Rabi-coupled bosons on the dice lattice at filling 1/2

Each site of the infinite dice lattice (a triangular array of A sites, with a B site in every triangle joined to its corners) holds any number of bosons a and b, with n = n_a + n_b. An A site (1/3 of all) has 6 neighbours, and a B site has 3 neighbours.
H = −Σ_⟨ij⟩ K_ij + Σ u_i, with K_ij = a_i†a_j + b_i†b_j + h.c. and u = (5/2)n_a(n_a − 1) + (5/2)n_b(n_b − 1) + 15n_a n_b − 2(a†b + b†a).
Bound e, the lowest energy per site at mean density ⟨n⟩ = 1/2.

Bounds and percentage ranges are rounded outwards (lower ends down, upper ends up). Gaps and other percentages come from the printed numbers.

Anderson's bound writes H as a sum of overlapping cluster Hamiltonians h, each at least its lowest level. A chemical potential handles the density: replacing u by v = u + 3.1n shifts e by 1.55. Each h conserves N = Σ n, so small N can be diagonalized (levels at or near the minimum are rounded down, to certified floors). For the tail of large N, h is bounded by a sum of one-site floors, since ±K_ij ≤ n_i + n_j, and minimizing over the composition, with a†b + b†a ≤ n, gives u ≥ (5/2)n² − (9/2)n.
A bond, from A to B, has h = −K₁₂ + (1/6)v₁ + (1/3)v₂. For N = 0…3 the lowest levels are 0, −0.7292, −0.709, 0.145. For whole n the floor is (5/12)n² − (37/30)n ≥ n − 2.95 on A and (5/6)n² − (22/15)n ≥ n − 49/30 on B, so h ≥ N − 55/12, which is at least −0.5834 from N = 4 on. So e ≥ −1.55 + 2 × (−0.7292) ≥ −3.009.

For the star of bonds around an A site, let h be u + 3.59n at the centre, plus the mean of 2u + 7.18n − 6K over its 6 neighbours. For N = 0…7 the lowest levels are 0, −1.446, −2.157, −2.4774, −2.4783, −2.169, −1.519, −0.45, and none is below 1.109 from there to N = 11. For whole n the floor is 2.5n² − 6.91n ≥ 1.23n − 6.28 on the centre and (5/6)n² − (391/300)n ≥ 1.23n − 26/15 on each of 6 tips, so h ≥ 1.23N − 16.68, which is at least −1.92 from N = 12 on. The stars add up to H with u replaced by u + 3.59n, so e ≥ −1.795 + 1/3 × (−2.4783) ≥ −2.622.

Trial states bound e from above. The best Gutzwiller product of one-site states that was found has probabilities P(0), P(1), … ≈ 0.450, 0.485, 0.063, 0.002, <0.001, … with |⟨a⟩| = 0.52 and |⟨b⟩| = 0.52 on A, and 0.582, 0.396, 0.022, <0.001, … with |⟨a⟩| = 0.43 and |⟨b⟩| = 0.43 on B. From its unrounded amplitudes, on-site energy −0.678 and hopping −1.791 give e ≤ −2.469. Products of clusters of 2 and 1 sites, holding 1/6 of the bonds, give −2.476. Those of 3 sites, holding 1/3 of the bonds, give −2.483.

In the table, a cluster's bonds first have equal weights within a class, each with its share of its ends. Then each u, n and bond gets its own weight. The chemical potential is optimized for every entry. Sectors up to the listed N (lower for a row's smaller clusters) are certified one by one, on symmetric states, which hold the lowest level by Perron–Frobenius. Gaps from the reweighted bounds to −2.483 are relative to T = 1.80, the size of the hopping energy in the cluster product.
clusters | sites | N ≤ | states in the largest sector | e ≥ (equal) | e ≥ (reweighted) | gap | seconds
bonds | 2 | 18 | 1330 | −3.008 | −3.008 | 29% | 0.4
pairs of adjacent bonds | 3, 3 | 7 | 416 | −2.781 | −2.764 | 16% | 0.6
4-rings | 4 | 8 | 1859 | −2.724 | −2.724 | 13% | 0.3
stars | 7, 4 | 14 | 88426 | −2.646 | −2.622 | 7.7% | 22

Once averaged over the lattice's symmetries, a state has the same ⟨n⟩, ⟨u⟩ and ⟨K⟩ throughout each class, and reweighting exploits that. The optimum of the equally weighted stars has these uncertified averages:
part | averages | its best share of the class's u or K
α: 1 A site of degree 6 | ⟨n⟩ = 0.63, ⟨u⟩ = −0.76 | 0.99
β: 6 B sites of degree 1 | ⟨n⟩ = 0.40, ⟨u⟩ = −0.68 | 0.99
6 bonds α–β | ⟨K⟩ = 0.91 | 0.99
γ: 1 B site of degree 3 | ⟨n⟩ = 0.49, ⟨u⟩ = −0.79 | 0.01
δ: 3 A sites of degree 1 | ⟨n⟩ = 0.68, ⟨u⟩ = −0.87 | 0.01
3 bonds γ–δ | ⟨K⟩ = 1.04 | 0.01
After reweighting, and leaving out any cluster whose bonds get almost no weight, ⟨u⟩ = −0.75 on A sites, ⟨u⟩ = −0.71 on B sites and ⟨K⟩ = 0.95 on bonds. Leaving the weights of n, of u or of the bonds unoptimized gives −2.642, −2.642 or −2.642. With all weights free, also making equivalent sites agree on every P(n) up to n = 4 gives −2.621. Thus −2.621 ≤ e ≤ −2.483, and the Gutzwiller bound is too high by 0.77% to 8.5% of T.

With the hopping scaled by s, using reweighted 4-rings:
s | e ≥ | Gutzwiller e ≤
1/4 | −1.382 | −1.283
1/2 | −1.802 | −1.633
3/4 | −2.253 | −2.033
5/4 | −3.210 | −2.926
3/2 | −3.705 | −3.398
2 | −4.715 | −4.371
As e is concave in s, the true hopping energy at s = 1 is at least (−4.715 + 2.483)/1 = −2.232 and at most (−2.483 + 1.382)/0.75 = −1.468.